Effective mass along ∇y from the ground state's density, in an orthorhombic lattice with space group Pccm

In the infinite continuum, H = −∇² + (∇²√ρ)/√ρ has ground state √ρ, where

ρ = 1 − 0.25 C₁ − 0.3 C₂ − 0.5 C₃
C₁ = cos y
C₂ = cos x cos y
C₃ = sin x sin y cos z

The coordinates are the phases of the reciprocal basis vectors, in which ∇² = ∂x² + 0.75∂y² + 1.25∂z². For small k along ∇y the lowest band is φ|k|². Bound φ = m/m*, which is also a mean-field condensate's superfluid fraction at this density.

Bounds are rounded outwards (lower ones down, upper ones up). Percentages come from the printed numbers.

For periodic u, the state √ρ exp(iκ(y + u)) has energy κ²J, where J = ⟨ρ|∇(y + u)|²⟩ is a mean over the cell. The best u is exact to order κ², so φ = min J/0.75. Subdividing the cell proves 0.41 ≤ ρ ≤ 1.59, so φ ≥ 0.41. By Cauchy–Schwarz, any conserved current also gives a lower bound. A uniform one gives φ ≥ 1/⟨1/ρ⟩ ≥ 0.90, and straight streamlines (Leggett) the mean of each line's harmonic mean, φ ≥ 0.90. At fixed y, ρ averages to 1 − 0.25 cos y, so the best u(y) gives the harmonic mean of that, φ ≤ 0.969.

Any u has a residual r = ∇·ρ∇(y + u), and correcting it would lower J by exactly ⟨r (−∇·ρ∇)⁻¹ r⟩. Replacing ρ there by its extremes puts the minimum between J − R/0.41 and J − R/1.59, where R = ⟨r (−∇²)⁻¹ r⟩. These twelve waves are needed, with −∇²f = tf:

wave | t | mean square
f₁ = sin y | 0.75 | 1/2
f₂ = cos x sin y | 1.75 | 1/4
f₃ = sin x cos y cos z | 3 | 1/8
f₄ = sin x cos z | 2.25 | 1/4
f₅ = sin 2y | 3 | 1/2
f₆ = cos x sin 2y | 4 | 1/4
f₇ = sin 2x cos z | 5.25 | 1/4
f₈ = sin x cos 2y cos z | 5.25 | 1/8
f₉ = cos 2x sin 2y | 7 | 1/4
f₁₀ = sin 2y cos 2z | 8 | 1/4
f₁₁ = sin 2x cos 2y cos z | 8.25 | 1/8
f₁₂ = cos 2x sin 2y cos 2z | 12 | 1/8

∇y·∇C₁ = −0.75 f₁, ∇y·∇C₂ = −0.75 f₂ and ∇y·∇C₃ = 0.75 f₃. So u = 0 has r = 0.1875 f₁ + 0.225 f₂ − 0.375 f₃ and R = 0.1875²×(1/2)/0.75 + 0.225²×(1/4)/1.75 + 0.375²×(1/8)/3 ≈ 0.03653, giving 0.881 ≤ φ ≤ 0.970, which gains nothing from below. Next vary u in f₁, f₂ and f₃.

−∇·(C₁∇f₁) = (3/4) f₅
−∇·(C₂∇f₁) = (3/4) f₆
−∇·(C₃∇f₁) = −(3/4) f₈
−∇·(C₁∇f₂) = (5/4) f₆
−∇·(C₂∇f₂) = (3/8) f₅ + (7/8) f₉
−∇·(C₃∇f₂) = (1/2) f₇ − (7/8) f₁₁
−∇·(C₁∇f₃) = (9/8) f₄ + (15/8) f₈
−∇·(C₂∇f₃) = (13/16) f₇ + (19/16) f₁₁
−∇·(C₃∇f₃) = (3/16) f₅ − (7/16) f₉ + (1/2) f₁₀ − (3/4) f₁₂

With coefficients c₁, c₂ and c₃, J = 0.75 − 0.1875 c₁ − 0.1125 c₂ + 0.09375 c₃ + 0.375 c₁² + 0.4375 c₂² + 0.375 c₃². Near its minimum, u = 0.25 f₁ + 0.13 f₂ − 0.12 f₃ has J ≈ 0.71348 and
r = −0.0025 f₂ − 0.015 f₃ − 0.03375 f₄ + 0.05025 f₅ + 0.096875 f₆ + 0.00325 f₇ − 0.15 f₈ + 0.060375 f₉ − 0.03 f₁₀ − 0.099625 f₁₁ + 0.045 f₁₂.
Then R ≈ 0.00201 (its largest parts being 29% from f₆, 27% from f₈ and 21% from f₅), so 0.9447 ≤ φ ≤ 0.9497. The best u has the symmetry of ∇y·∇ρ, and all such waves up to a cutoff give:

symmetrized waves in u | J/0.75 ≤ | φ ≥ | φ ≤ | width/(1 − φ) | time
5 with t ≤ 3 | 0.9506 | 0.9455 | 0.9493 | 7.3% | 1 ms
11 with t ≤ 6 | 0.9490 | 0.9473 | 0.9486 | 2.5% | 1 ms
25 with t ≤ 11.75 | 0.94832 | 0.94805 | 0.94825 | 0.39% | 1 ms
57 with t ≤ 20.25 | 0.948200 | 0.948176 | 0.948194 | 0.035% | 2 ms
126 with t ≤ 35.25 | 0.94818872 | 0.94818777 | 0.94818848 | 0.0014% | 3 ms

So 1.05464263 ≤ m*/m ≤ 1.05464343. Second order in ρ − 1 gives 1 − 0.03653/0.75, which is provably too high, by about 6.0% of 1 − φ. Along ∇x, φ lies in [0.9753, 0.9754], so that direction is lighter. Along ∇z, φ lies in [0.9863, 0.9864], so that direction is lighter.

Changing the modulation gives:

ρ | second order | certified φ
1 − 0.125 C₁ − 0.15 C₂ − 0.25 C₃ | 0.9878 | [0.9876, 0.9877]
1 − 0.3 C₂ − 0.5 C₃ | 0.9825 | [0.9820, 0.9821]
1 − 0.25 C₁ − 0.5 C₃ | 0.9609 | [0.9595, 0.9596]
1 − 0.25 C₁ − 0.3 C₂ | 0.9591 | [0.9572, 0.9573]